Proving Temple's hypothesis for ¹A₁, ³B₂ and ¹B₂ in Li₂⁴⁺ beside two charges −1 (centred triangle, R = 0.8 bohr)

Two electrons move in the continuum around fixed point charges: Li(1), Li(2) and X(2) form an equilateral triangle, at a distance R from X(1) at its centre, where R = 0.8. In atomic units Ĥ = h₁ + h₂ + 1/r₁₂, with h = −∇²/2 + 1/r_X(1) − 3/r_Li(1) − 3/r_Li(2) + 1/r_X(2). Energies omit the Coulomb energy among the centres, −2·3/0.8 + 1/0.8 − 2·3/1.386 + 9/1.386 ≈ −4.085. The point group is C2v, with X(1) at (0, 0, 0.20), Li(1) at (0, 0.69, −0.20), Li(2) at (0, −0.69, −0.20) and X(2) at (0, 0, 1.00). In each of the sectors ¹A₁ (totally symmetric), ³B₂ (transforming like y) and ¹B₂, the levels are E₀ ≤ E₁ ≤ …, with each multiplet counted once. How much repulsion must a bound on E₁ keep for Temple's inequality to bound E₀?

Bounds are rounded outwards (lower ones and ρ down, upper ones up). Gaps and widths come from the printed numbers, and the gaps are rounded up.

For a normalized ψ of K symmetrized correlated Gaussians, λ = ⟨Ĥ⟩ is an upper bound and r = (Ĥ − λ)ψ is the residual. If λ < ρ ≤ E₁, then (Ĥ − E₀)(Ĥ − ρ) ≥ 0, which gives Temple's E₀ ≥ λ − ‖r‖²/(ρ − λ). Even with half its kinetic energy, h is certified to stay above −10.8. So with T the electrons' kinetic energy and any s > 0, Ĥ + c ≥ (T + s)/2 for c = 21.6 + s/2. Dividing the product by Ĥ + c discounts the residual's short wavelengths, and gives the weighted bound E₀ ≥ λ − μ(ρ + c)/(ρ − λ) for a certified μ ≥ 2⟨r|(T + s)⁻¹|r⟩. Both norms are rounded up far enough to cover the rounding of λ.

The states of h below −0.431 are counted by the eigenvalues above 1 of its Birman–Schwinger kernel. Expanding that in 2024 Sturmians, with a bound on the rest, shows that eigenvalue number 30 is at most 0.98, so there are only 29: 12×a₁ + 7×b₂ + 7×b₁ + 3×a₂. Gaussian orbitals |i⟩ approximate those, and 3×a₁ + 2×b₂ + a₂ + b₁ more, marked °, allow for correlation. Bounds on their residuals prove h ≥ Σ eᵢ|i⟩⟨i| − 0.431(1 − P), where P projects on all 36. These are the main ones used below, with their radius about the centre of |charge|, their mean inverse distance from each kind of centre (which shows where they sit) and their e:

orbital | √⟨r²⟩ | ⟨1/r_X(1)⟩ | ⟨1/r_Li(1)⟩ | ⟨1/r_X(2)⟩ | e
1a₁ | 0.903 | 1.23 | 1.80 | 0.70 | −5.026
1b₂ | 0.977 | 1.11 | 1.91 | 0.69 | −4.409
2a₁ | 1.88 | 0.64 | 0.74 | 0.46 | −1.731
2b₂ | 2.6 | 0.47 | 0.57 | 0.38 | −1.267
3b₂ | 2.6 | 0.48 | 0.50 | 0.45 | −0.957
4b₂ | 5.0 | 0.26 | 0.29 | 0.22 | −0.633
8b₂° | 2.3 | 0.82 | 1.51 | 0.53 | −0.094
14a₁° | 2.2 | 1.05 | 1.24 | 0.63 | −0.062

Without repulsion a configuration has its bare energy, the sum of its e. A state with an electron outside P is only known to lie above −5.026 − 0.431 = −5.457, a ceiling on every bound from these orbitals. Bazley's projection restores part of the repulsion: by Cauchy–Schwarz, 1/r₁₂ is at least the operator that is (Q r₁₂ Q)⁻¹ on a set Q of configurations and 0 elsewhere, so that replacement lowers every level. A bound is set either by an eigenvalue of the matrix inside Q or by something left outside. Q starts from the lowest two configurations. Each later step adds the lowest one outside if that holds the bound down, and otherwise the one that gains most at that step. The first few give a certificate: with their bare energies D on a diagonal and a rounded matrix M ≥ Q r₁₂ Q, completing squares in D + M⁻¹ − x leaves as many negative ones as there are eigenvalues below x. That is done with the exact M⁻¹ and shown rounded, without terms under 0.0005, and rounding M and x can leave it a little below the table's row for the same configurations. The conclusions use each table's last row, and not these short certificates. Each table also shows how far below λ the two bounds on E₀ fall with that ρ, rounded up.

¹A₁ has 15·16/2 (a₁⊗a₁) + 9·10/2 (b₂⊗b₂) + 8·9/2 (b₁⊗b₁) + 4·5/2 (a₂⊗a₂) = 211 configurations. With K = 256 (110 s), λ = −9.0078281, ‖r‖² = 0.363, s = 5, c = 24.1 and μ = 4.82×10⁻⁶.

added to Q | its bare energy | ρ set by | ρ | ρ − λ | Temple gap | weighted gap
nothing |  | (1b₂)² | −8.818 | 0.1898281 | 1.92 | 0.0003881
(1a₁)² | −5.026 − 5.026 = −10.052 | (1b₂)² | −8.818 | 0.1898281 | 1.92 | 0.0003881
(1b₂)² | −4.409 − 4.409 = −8.818 | Q's matrix | −7.744 | 1.2638281 | 0.288 | 0.0000624
1b₂ 2b₂ | −4.409 − 1.267 = −5.676 | Q's matrix | −7.728 | 1.2798281 | 0.284 | 0.0000617
1b₂ 8b₂° | −4.409 − 0.094 = −4.503 | Q's matrix | −7.712 | 1.2958281 | 0.281 | 0.0000610
1b₂ 4b₂ | −4.409 − 0.633 = −5.042 | Q's matrix | −7.701 | 1.3068281 | 0.278 | 0.0000605
1a₁ 14a₁° | −5.026 − 0.062 = −5.088 | Q's matrix | −7.690 | 1.3178281 | 0.276 | 0.0000601
all 211 |  | Q's matrix | −7.576 | 1.4318281 | 0.254 | 0.0000557

Dropping the repulsion already gives ρ > λ. For the first three, with x = −7.729:

rows of M | rows of M⁻¹, to four decimals | diagonal of D + M⁻¹ − x
1.100  −0.411  −0.001 | 1.0469  0.3687  0.0317 | −1.2761
−0.411  1.185  −0.209 | 0.3687  0.9866  0.0839 | −0.1024
−0.001  −0.209  2.461 | 0.0317  0.0839  0.4135 | 2.4665

The quadratic form is about 2.466(v₃ + 0.013v₁ + 0.034v₂)² − 1.277(v₁ − 0.288v₂)² + 0.0006v₂². Outside Q nothing is below 1a₁ 2a₁ at −6.757, so E₁ ≥ −7.729, against the table's −7.728.

³B₂ has 15·9 (a₁⊗b₂) + 8·4 (b₁⊗a₂) = 167 configurations. With K = 256 (110 s), λ = −8.7348237, ‖r‖² = 0.310, s = 5, c = 24.1 and μ = 2.81×10⁻⁶.

added to Q | its bare energy | ρ set by | ρ | ρ − λ | Temple gap | weighted gap
nothing |  | 1a₁ 2b₂ | −6.293 | 2.4418237 | 0.127 | 0.0000205
1a₁ 1b₂ | −5.026 − 4.409 = −9.435 | 1a₁ 2b₂ | −6.293 | 2.4418237 | 0.127 | 0.0000205
1a₁ 2b₂ | −5.026 − 1.267 = −6.293 | 1b₂ 2a₁ | −6.140 | 2.5948237 | 0.120 | 0.0000195
1b₂ 2a₁ | −4.409 − 1.731 = −6.140 | 1a₁ 3b₂ | −5.983 | 2.7518237 | 0.113 | 0.0000186
1a₁ 3b₂ | −5.026 − 0.957 = −5.983 | Q's matrix | −5.887 | 2.8478237 | 0.109 | 0.0000180
1a₁ 4b₂ | −5.026 − 0.633 = −5.659 | Q's matrix | −5.880 | 2.8548237 | 0.109 | 0.0000180
1a₁ 8b₂° | −5.026 − 0.094 = −5.120 | Q's matrix | −5.871 | 2.8638237 | 0.109 | 0.0000179
all 167 |  | Q's matrix | −5.862 | 2.8728237 | 0.108 | 0.0000179

Dropping the repulsion already gives ρ > λ. For the first three, with x = −5.888:

rows of M | rows of M⁻¹, to four decimals | diagonal of D + M⁻¹ − x
1.558  −0.151  0.009 | 0.6457  0.0396  0.0006 | −2.9013
−0.151  2.465  −0.173 | 0.0396  0.4108  0.0381 | 0.0058
0.009  −0.173  1.855 | 0.0006  0.0381  0.5426 | 0.2906

The quadratic form is about −2.901(v₁ − 0.014v₂)² + 0.291(v₃ + 0.131v₂)² + 0.0013v₂². Outside Q nothing is below 1a₁ 3b₂ at −5.983, so E₁ ≥ −5.983.

¹B₂ has 15·9 (a₁⊗b₂) + 8·4 (b₁⊗a₂) = 167 configurations. With K = 256 (110 s), λ = −7.7219225, ‖r‖² = 0.346, s = 5, c = 24.1 and μ = 5.85×10⁻⁶.

added to Q | its bare energy | ρ set by | ρ | ρ − λ | Temple gap | weighted gap
nothing |  | 1a₁ 2b₂ | −6.293 | 1.4289225 | 0.243 | 0.0000730
1a₁ 1b₂ | −5.026 − 4.409 = −9.435 | 1a₁ 2b₂ | −6.293 | 1.4289225 | 0.243 | 0.0000730
1a₁ 2b₂ | −5.026 − 1.267 = −6.293 | 1b₂ 2a₁ | −6.140 | 1.5819225 | 0.219 | 0.0000665
1b₂ 2a₁ | −4.409 − 1.731 = −6.140 | 1a₁ 3b₂ | −5.983 | 1.7389225 | 0.199 | 0.0000610
1a₁ 3b₂ | −5.026 − 0.957 = −5.983 | Q's matrix | −5.882 | 1.8399225 | 0.189 | 0.0000580
1a₁ 8b₂° | −5.026 − 0.094 = −5.120 | Q's matrix | −5.874 | 1.8479225 | 0.188 | 0.0000577
1a₁ 4b₂ | −5.026 − 0.633 = −5.659 | Q's matrix | −5.864 | 1.8579225 | 0.187 | 0.0000575
all 167 |  | Q's matrix | −5.854 | 1.8679225 | 0.186 | 0.0000572

Dropping the repulsion already gives ρ > λ. For the first three, with x = −5.882:

rows of M | rows of M⁻¹, to four decimals | diagonal of D + M⁻¹ − x
0.736  −0.153  −0.121 | 1.3956  0.0958  0.1033 | −2.1574
−0.153  2.451  −0.206 | 0.0958  0.4185  0.0536 | 0.0075
−0.121  −0.206  1.826 | 0.1033  0.0536  0.5605 | 0.3025

The quadratic form is about −2.157(v₁ − 0.044v₂ − 0.048v₃)² + 0.307(v₃ + 0.189v₂)² + 0.0007v₂². Outside Q nothing is below 1a₁ 3b₂ at −5.983, so E₁ ≥ −5.983.

Below, E₀ is enclosed by λ and the smallest gap. Separate Ritz calculations bound E₁ from above. The width of E₀'s enclosure is given relative to the ionization energy (the ion's ground energy, from a separate trial function, less this level's upper bound: −5.022 + 9.007 = 3.985 for ¹A₁, −5.022 + 8.734 = 3.712 for ³B₂, −5.022 + 7.721 = 2.699 for ¹B₂).

sector | leading configurations of E₀ → E₁ (uncertified) | E₀ | width | E₁ | E₁ − E₀
¹A₁ | (1a₁)² (87%) → (1b₂)² (84%) | [−9.0078838, −9.0078281] | 0.0014% | [−7.576, −7.429] | [1.431, 1.579]
³B₂ | 1a₁ 1b₂ (over 99%) → 1a₁ 2b₂ (91%) | [−8.7348416, −8.7348237] | 0.00048% | [−5.862, −5.845] | [2.872, 2.890]
¹B₂ | 1a₁ 1b₂ (96%) → 1a₁ 2b₂ (84%) | [−7.7219797, −7.7219225] | 0.0021% | [−5.854, −5.831] | [1.867, 1.891]

The second Ritz value of ψ's Gaussians, −5.757 in ³B₂ and −5.775 in ¹B₂, is above E₁ and would be a false ρ. The lowest triplet is ³B₂, as the same methods give ³A₁ ≥ −6.177, ³B₁ ≥ −6.142 and ³A₂ ≥ −5.646.